A particle in a polyiamond of nine triangles

·· ·· ▼A ▲B ·· ▲C
▲D ▼E ▲F ▼G ▲H ▼I

These equilateral triangles of side 1 are joined along their common edges. Bound the lowest eigenvalue λ₁ of the continuum −∇² with hard walls. Is the uncorrected Crouzeix–Raviart level a lower bound?

Bounds are rounded outwards (lower ones down, upper ones up), and the tabulated levels μ are rounded down. Gaps and percentages come from the printed numbers.

The area is 9√3/4, so Faber–Krahn gives λ₁ ≥ 4.662. Along the three lattice directions, chord lengths ℓ are at most (3, 2, 2) in G and H; (3, 2, 1) in F and I; (2, 2, 1) in B. Each chord costs at least π²/ℓ², |∇ψ|² is 2/3 of the three squared derivatives' sum, and no triangle, listed or not, has a smaller Σ1/ℓ² than the first, so λ₁ ≥ (2π²/3)(1/9 + 1/4 + 1/4) ≥ 4.020.

Crouzeix–Raviart functions are linear on each triangle and match only at edge midpoints. Their lowest level μ obeys μu = 16u − 4s, where s sums u over the other edges of an edge's two triangles. By Collatz–Wielandt, the largest s/u for any positive u on the 8 inner edges bounds μ from below:

edge | u | s | s/u ≤
AB | 14 | 34 | 2.429
BG | 34 | 14 + 35 + 35 = 84 | 2.471
CI | 7 | 17 | 2.429
DE | 7 | 17 | 2.429
EF | 17 | 7 + 35 = 42 | 2.471
FG | 35 | 34 + 17 + 35 = 86 | 2.458
GH | 35 | 34 + 35 + 17 = 86 | 2.458
HI | 17 | 7 + 35 = 42 | 2.471

So μ ≥ 16 − 4×42/17 = 104/17, from BG, EF and HI. Liu's bound 1/λ₁ ≤ 1/μ + (0.1893h)² allows for what such functions miss on triangles of side h. With h = 1 it gives λ₁ ≥ 5.017. From above, take a continuous piecewise linear ψ with these values on the lattice with h = 1/2, where dots lie on the wall:

         ·   ·   ·       ·
           ·   4   ·   ·   ·
     ·   ·   ·  10   ·   2   ·
   ·   2   5  10  10   5   ·
 ·   ·   ·   ·   ·   ·   ·

With Σψ² = 374 and Σψψ′ = 460 over neighbouring pairs, λ₁ ≤ 32(1122 − 460)/(1122 + 460) ≤ 13.40. On finer meshes, the same two methods give:

h | edges | μ | lower | upper | gap/upper | time
1/2 | 43 | 8.25 | 7.68 | 13.39 | 43% | 10 ms
1/4 | 194 | 9.21 | 9.02 | 10.90 | 17% | 30 ms
1/8 | 820 | 9.607 | 9.555 | 10.232 | 6.6% | 40 ms
1/16 | 3368 | 9.7668 | 9.753 | 10.015 | 2.6% | 0.2 s (also bounding λ₂ to λ₅)

Given λ₂ ≥ 15.4 from the last mesh, Lehmann–Goerisch with 1077 quartic functions narrows this to 9.8805 ≤ λ₁ ≤ 9.8821.

At h = 1, μ ≈ 6.158. With λ₁ ≈ 9.881, and from h = 1 to 1/16, μ/λ₁ − 1 is −38%, −17%, −6.8%, −2.8% and −1.2%. So μ isn't seen to exceed λ₁ on these meshes, though only Liu's term guarantees a bound. That term accounts for 26% of the slack at h = 1/2 and 11% at 1/16.